The order of the low levels of two electrons on four charges 3/2 (square, R = 1.5 bohr)

Two electrons move in the continuum around fixed point charges: X(1), X(2), X(3) and X(4) go round a square of side R, where R = 1.5. In atomic units Ĥ = h₁ + h₂ + 1/r₁₂, with h = −∇²/2 − (3/2)/r_X(1) − (3/2)/r_X(2) − (3/2)/r_X(3) − (3/2)/r_X(4). Energies omit the Coulomb energy among the centres, 4·(9/4)/1.5 + 2·(9/4)/2.1213 ≈ 8.121. The point group is D4h, with X(1) at (1.06, 0, 0), X(2) at (0, 1.06, 0), X(3) at (−1.06, 0, 0) and X(4) at (0, −1.06, 0). Levels are numbered 1¹A₁g, 2¹A₁g, … in each sector. How much of their order can be proved?

Bounds are rounded outwards (lower ones down, upper ones up). Gaps come from the printed numbers.

The states of h below −0.91 are counted by the eigenvalues above 1 of its Birman–Schwinger kernel. Expanding that in 1540 Sturmians, with a bound on the rest, shows that eigenvalue number 29 is at most 0.956, so there are only 28: 5×a₁g + 5×eu + 2×b₁g + 3×a₂u + 2×b₂g + 2×eg + b₂u + b₁u. Gaussian orbitals |i⟩ approximate those, and 2×a₁g + 2×eu + b₂g + eg more allow for correlation. Bounds on their residuals prove h ≥ Σ eᵢ|i⟩⟨i| − 0.91(1 − P), where P projects on all 37. These are the main ones used below, with their radius about the centre of charge and their e:

orbital | √⟨r²⟩ | e
1a₁g | 1.11 | −4.433
1eu | 1.37 | −3.478
1b₁g | 1.60 | −2.585
1a₂u | 1.65 | −2.513
2a₁g | 2.2 | −2.071
1b₂g | 2.1 | −1.931
3a₁g | 2.2 | −1.733
1eg | 2.2 | −1.732
2eu | 2.9 | −1.613

Without repulsion a configuration has its bare energy, the sum of its e. A state with an electron outside P is only known to lie above −4.433 − 0.91 = −5.343, a ceiling on every bound from these orbitals. Bazley's projection restores part of the repulsion: by Cauchy–Schwarz, 1/r₁₂ is at least the operator that is (Q r₁₂ Q)⁻¹ on a set Q of configurations and 0 elsewhere, so that replacement lowers every level. Here Q holds all 1369 products, and the true Ĥ in the same space gives upper bounds (16 s). Each gap is relative to the level's distance below the one-electron ion at −4.432.

level | leading configuration (uncertified) | its bare energy | lower | upper | gap
1¹A₁g | (1a₁g)² 97% | −4.433 − 4.433 = −8.866 | −8.085 | −8.054 | 0.86%
1³Eu | 1a₁g 1eu 99% | −4.433 − 3.478 = −7.911 | −7.349 | −7.340 | 0.31%
1¹Eu | 1a₁g 1eu 96% | −4.433 − 3.478 = −7.911 | −7.066 | −7.012 | 2.1%
1¹B₁g | 1a₁g 1b₁g 55% | −4.433 − 2.585 = −7.018 | −6.536 | −6.526 | 0.48%
1³B₁g | 1a₁g 1b₁g 99% | −4.433 − 2.585 = −7.018 | −6.441 | −6.413 | 1.4%
1³A₂u | 1a₁g 1a₂u 98% | −4.433 − 2.513 = −6.946 | −6.407 | −6.386 | 1.1%
1³A₂g | (1eu)² 99% | −3.478 − 3.478 = −6.956 | −6.367 | −6.355 | 0.62%
1¹B₂g | (1eu)² 93% | −3.478 − 3.478 = −6.956 | −6.364 | −6.350 | 0.73%
1¹A₂u | 1a₁g 1a₂u 95% | −4.433 − 2.513 = −6.946 | −6.316 | −6.266 | 2.7%
2¹A₁g | (1eu)² 91% | −3.478 − 3.478 = −6.956 | −6.216 | −6.158 | 3.4%
2¹B₁g | (1eu)² 51% | −3.478 − 3.478 = −6.956 | −6.062 | −5.950 | 7.4%
1³A₁g | 1a₁g 2a₁g 96% | −4.433 − 2.071 = −6.504 | −6.041 | −6.032 | 0.56%
3¹A₁g | 1a₁g 2a₁g 89% | −4.433 − 2.071 = −6.504 | −5.966 | −5.941 | 1.7%
1³B₂g | 1a₁g 1b₂g 97% | −4.433 − 1.931 = −6.364 | −5.872 | −5.859 | 0.91%
2¹B₂g | 1a₁g 1b₂g 88% | −4.433 − 1.931 = −6.364 | −5.814 | −5.780 | 2.5%
1¹Eg | 1a₁g 1eg 86% | −4.433 − 1.732 = −6.165 | −5.725 | −5.710 | 1.2%
1³Eg | 1a₁g 1eg 95% | −4.433 − 1.732 = −6.165 | −5.717 | −5.700 | 1.3%
2³A₁g | 1a₁g 3a₁g 95% | −4.433 − 1.733 = −6.166 | −5.711 | −5.692 | 1.5%
4¹A₁g | 1a₁g 3a₁g 88% | −4.433 − 1.733 = −6.166 | −5.689 | −5.659 | 2.4%
2³Eu | 1a₁g 2eu 96% | −4.433 − 1.613 = −6.046 | −5.668 | −5.659 | 0.73%
2¹Eu | 1a₁g 2eu 91% | −4.433 − 1.613 = −6.046 | −5.654 | −5.640 | 1.2%
3³Eu | 1eu 1b₁g 96% | −3.478 − 2.585 = −6.063 | −5.576 | −5.558 | 1.6%

The same calculation puts every other level at −5.465 or above, so exactly 9·1 + 3·2 + 6·3 + 4·6 = 57 states lie lower, counting each level's spin and spatial degeneracy. The proved order is 1¹A₁g < 1³Eu < 1¹Eu < 1¹B₁g < 1³B₁g < 1³A₂u < {1³A₂g, 1¹B₂g} < 1¹A₂u < 2¹A₁g < {2¹B₁g, 1³A₁g, 3¹A₁g} < 1³B₂g < 2¹B₂g < {1¹Eg, 1³Eg, 2³A₁g} < {4¹A₁g, 2³Eu} < 2¹Eu < 3³Eu, with chains of overlapping enclosures in braces. Within braces, 1³A₁g lies below 3¹A₁g.

Separate Temple–Lehmann bounds with correlated Gaussians narrow 1¹A₁g to [−8.05745196, −8.05744572], 1³Eu to [−7.34125694, −7.34125053] and 1¹Eu to [−7.0197552, −7.0197436].

Where one configuration makes up at least half of both a triplet and a singlet of the same symmetry, the best of these enclosures test Hund's rule. The means are those of the pure configuration in each spin:

configuration | levels | ⟨r₁₂⟩ | ⟨1/r₁₂⟩ | singlet − triplet | lower level
1a₁g 1eu | 1³Eu, 1¹Eu | 1.93, 1.33 | 0.585, 0.987 | [0.32149533, 0.32151334] | triplet
1a₁g 1b₁g | 1³B₁g, 1¹B₁g | 1.84, 1.76 | 0.619, 0.801 | [−0.123, −0.085] | singlet
1a₁g 1a₂u | 1³A₂u, 1¹A₂u | 1.99, 1.73 | 0.579, 0.737 | [0.070, 0.141] | triplet
1a₁g 2a₁g | 1³A₁g, 3¹A₁g | 2.33, 2.25 | 0.502, 0.635 | [0.066, 0.100] | triplet
1a₁g 1b₂g | 1³B₂g, 2¹B₂g | 2.20, 2.16 | 0.531, 0.603 | [0.045, 0.092] | triplet
1a₁g 1eg | 1³Eg, 1¹Eg | 2.36, 2.33 | 0.493, 0.532 | [−0.025, 0.007] | undecided
1a₁g 3a₁g | 2³A₁g, 4¹A₁g | 2.35, 2.33 | 0.493, 0.532 | [0.003, 0.052] | triplet
1a₁g 2eu | 2³Eu, 2¹Eu | 2.90, 2.88 | 0.407, 0.452 | [0.005, 0.028] | triplet